An electron in a layer with image forces and a magnetic field: local-energy bounds

In effective atomic units, H = −½ d²/dz² − 0.25/z + 0.00125(z − 2.5)² acts in the 1D continuum region 0 < z < 10, with ψ = 0 on both walls. The 1/z term is the attraction to an image charge. A magnetic field B = 0.05 lies in the plane of the walls, and the momentum along them centres its parabola at z = 2.5. Bound E, the lowest level, from both sides.

Bounds, including intermediate ones, are rounded outwards (lower ones down, upper ones up). Gaps and shortfalls come from the printed numbers.

The terms 0.0078125 − 0.00625z + 0.00125z² are at least 0. Removing the wall at z = 10 lowers every level, to the Coulomb level n = 1, so E ≥ −0.25²/(2·1²) = −0.03125. A share 0.8 of the kinetic energy holds −0.25/z above its level n = 1, −0.03125/0.8. The other 0.2 sees the empty cavity, whose lowest level exceeds 0.04934, so E ≥ 0.2·0.04934 − 0.03125/0.8 ≥ −0.02920. The tangent 0.25/z ≤ (1/8)/z² + 1/8 turns the empty cavity's Bessel order 1/2 into 0. That function's first positive zero exceeds 2.404, so E ≥ 2.404²/200 − 1/8 ≥ −0.09611.

Put z = 10x and write ψ = f(x). On 0 < x < 1,
  Hf = [−16x f″ − (80 − 25x + 200x² − 400x³)f]/(3200x).
The boundary conditions are f(0) = 0 and f(1) = 0. If f > 0 inside, E lies between the extremes of the local energy e = Hf/f (Barta). For e to stay finite, f needs f″(0) = −5f′(0) and f″(1) = 0.

For f = a₀ + a₁x + a₂x² + a₃x³ + a₄x⁴ that means a₀ = 0, 5a₁ + 2a₂ = 0, a₀ + a₁ + a₂ + a₃ + a₄ = 0 and a₂ + 3a₃ + 6a₄ = 0, so f = 6x − 15x² + 13x³ − 4x⁴ = x(1 − x)(6 − 9x + 4x²). Then e = (102 − 1745x + 4300x² − 4400x³ + 1600x⁴)/(19200 − 28800x + 12800x²), which is least at x = 1 and greatest at x = 0, so −0.0447 ≤ E ≤ 0.0053125.

Degree 5 allows:
  f = x(1 − x)(10 − 15x + 8x² − x³) = 10x − 25x² + 23x³ − 9x⁴ + x⁵,
  f′ = 10 − 50x + 69x² − 36x³ + 5x⁴,
  f″ = −50 + 138x − 108x² + 20x³,
  3200x·Hf = 42x² − 2737x³ + 9975x⁴ − 14905x⁵ + 11025x⁶ − 3800x⁷ + 400x⁸,
  e = (42 − 2695x + 7280x² − 7625x³ + 3400x⁴ − 400x⁵)/(32000 − 48000x + 25600x² − 3200x³).
Expand both polynomials in x^j(1 − x)^(5 − j):
j | numerator | denominator | ratio
0 | 42 | 32000 | 0.0013
1 | −2485 | 112000 | −0.0222
2 | −3080 | 153600 | −0.0201
3 | −1535 | 105600 | −0.0145
4 | −580 | 38400 | −0.0151
5 | 2 | 6400 | 0.0003
The denominators are positive, so f has no other zero and e is a weighted mean of the ratios. Rows 1 and 0, rounded outwards, prove −0.0222 ≤ E ≤ 0.0014. Subdivision sharpens that to −0.0171 ≤ E ≤ 0.0014, with e least near x = 0.49.

Degree 10 does better:
  f = x(1 − x)(258 − 387x + 339x² − 461x³ + 579x⁴ − 389x⁵ + 134x⁶ − 24x⁷ + 4x⁸) = 258x − 645x² + 726x³ − 800x⁴ + 1040x⁵ − 968x⁶ + 523x⁷ − 158x⁸ + 28x⁹ − 4x¹⁰,
  f′ = 258 − 1290x + 2178x² − 3200x³ + 5200x⁴ − 5808x⁵ + 3661x⁶ − 1264x⁷ + 252x⁸ − 40x⁹,
  f″ = −1290 + 4356x − 9600x² + 20800x³ − 29040x⁴ + 21966x⁵ − 8848x⁶ + 2016x⁷ − 360x⁸,
  3200x·Hf = −11646x² + 27795x³ − 18450x⁴ − 41760x⁵ + 202384x⁶ − 452472x⁷ + 603059x⁸ − 492230x⁹ + 241820x¹⁰ − 68900x¹¹ + 12000x¹² − 1600x¹³,
  e = (−11646 + 16149x − 2301x² − 44061x³ + 158323x⁴ − 294149x⁵ + 308910x⁶ − 183320x⁷ + 58500x⁸ − 10400x⁹ + 1600x¹⁰)/(825600 − 1238400x + 1084800x² − 1475200x³ + 1852800x⁴ − 1244800x⁵ + 428800x⁶ − 76800x⁷ + 12800x⁸).
Expand both polynomials in x^j(1 − x)^(10 − j):
j | numerator | denominator | ratio
0 | −11646 | 825600 | −0.014106
1 | −100311 | 7017600 | −0.014294
2 | −381030 | 27091200 | −0.014065
3 | −878625 | 61692800 | −0.014242
4 | −1303676 | 91251200 | −0.014287
5 | −1298366 | 91654400 | −0.014166
6 | −901081 | 63638400 | −0.014159
7 | −434705 | 30409600 | −0.014295
8 | −137060 | 9664000 | −0.014183
9 | −26481 | 1865600 | −0.014194
10 | −2395 | 169600 | −0.014121
Rows 7 and 2, rounded outwards, prove −0.014295 ≤ E ≤ −0.014064. Subdivision sharpens that to −0.014212 ≤ E ≤ −0.014106, with e least near x = 0.50.

The next level is Δ ≈ 0.148 higher. Polynomials fitted to flatten e about a numerical solution's energy, checked exactly, give:
degree | lower | upper | gap/Δ | seconds
6 | −0.018 | −0.007 | 0.074 | 0.007
8 | −0.01427 | −0.01413 | 9.5e-4 | 0.01
10 | −0.014208 | −0.014193 | 1.0e-4 | 0.02
12 | −0.01420060 | −0.01420041 | 1.3e-6 | 0.02
15 | −0.0142005062 | −0.0142005023 | 2.6e-8 | 0.03

At E ≈ −0.01420 the eigenfunction's series begins x − 2.5x² + 2.82x³ − 3.13x⁴ + 4.22x⁵, and f/258 begins x − 2.5x² + 2.81x³ − 3.10x⁴ + 4.03x⁵. The printed f of degree 10 has ⟨z⟩ ≈ 3.866, against 3.867 for the eigenfunction (both uncertified). Its bounds are 7.2e-4 Δ apart, while its mean energy is only 3.9e-9 Δ above E (from unrounded values). The comparison bounds fall short of the best upper bound by 0.12 Δ (free atom), 0.10 Δ (shared kinetic energy) and 0.55 Δ (inverse-square tangent).

Local-energy bounds on the same level as the outer wall moves:
outer wall's z | lower | upper
7 | 0.00767 | 0.00768
9 | −0.01064 | −0.01063
10 | −0.01421 | −0.01420
13 | −0.01733 | −0.01732
The level crosses zero between z = 7 and 9.